Shooting with a truncated series for a Coulomb-plus-quartic potential in three dimensions

A particle in three dimensions has H = −∇² + V with V = 2r⁴ − 16/r (ħ²/2m = 1). E₀ is its lowest energy. Enclose E₀ with a few terms of a Taylor series.

The ground state has no node, so work among radial states. Here ∇²ψ = ψ″ + 2ψ′/r, with weight r².

Solve (H − E)Pφ = 0 by a series P = Σcₙrⁿ with c₀ = 1, and cut it off, leaving (H − E)Pφ = Rφ. If P > 0 and R ≥ 0, Barta's inequality gives E₀ ≥ E. If R ≤ 0 up to a first zero of P, then Pφ cut off there is a trial state, and E₀ ≤ E.

With E = −64 and φ = e^(−8r), n(n + 1)cₙ = (16n − 16)cₙ₋₁ + 2cₙ₋₆. So c₁ = 0/2 = 0 and c₂ = 0/6 = 0. Stopping there,
  P = 1 > 0
  R = 2r⁴ ≥ 0
so E₀ ≥ −64.

With E = −639/10 and φ = e^(−7r), n(n + 1)cₙ = (14n − 16)cₙ₋₁ + (149/10)cₙ₋₂ + 2cₙ₋₆. So c₁ = (−2)/2 = −1, c₂ = (−12 + 149/10)/6 = 29/60 and c₃ = (377/30 − 149/10)/12 = −7/36. Stopping there,
  P(2) = 1 − 2 + 29/15 − 14/9 < 0
  −R = 7r⁷/18 − 29r⁶/30 + 2r⁵ − 2r⁴ + 1043r³/360 + 1037r²/1800 = (7/18)r⁵(r − 87/70)² + (360/1043)r³(r − 1043/360)² + 31413r⁵/29800 + 1037r²/1800 ≥ 0 up to r = 2
so E₀ ≤ −639/10 = −63.9.

So −64.000 ≤ E₀ ≤ −63.900, a gap of 0.16% of the kinetic energy (64.0). Numerically (uncertified) E₀ ≈ −63.9890. On the same scale the lower bound misses it by 0.017%, and the upper by 0.14%.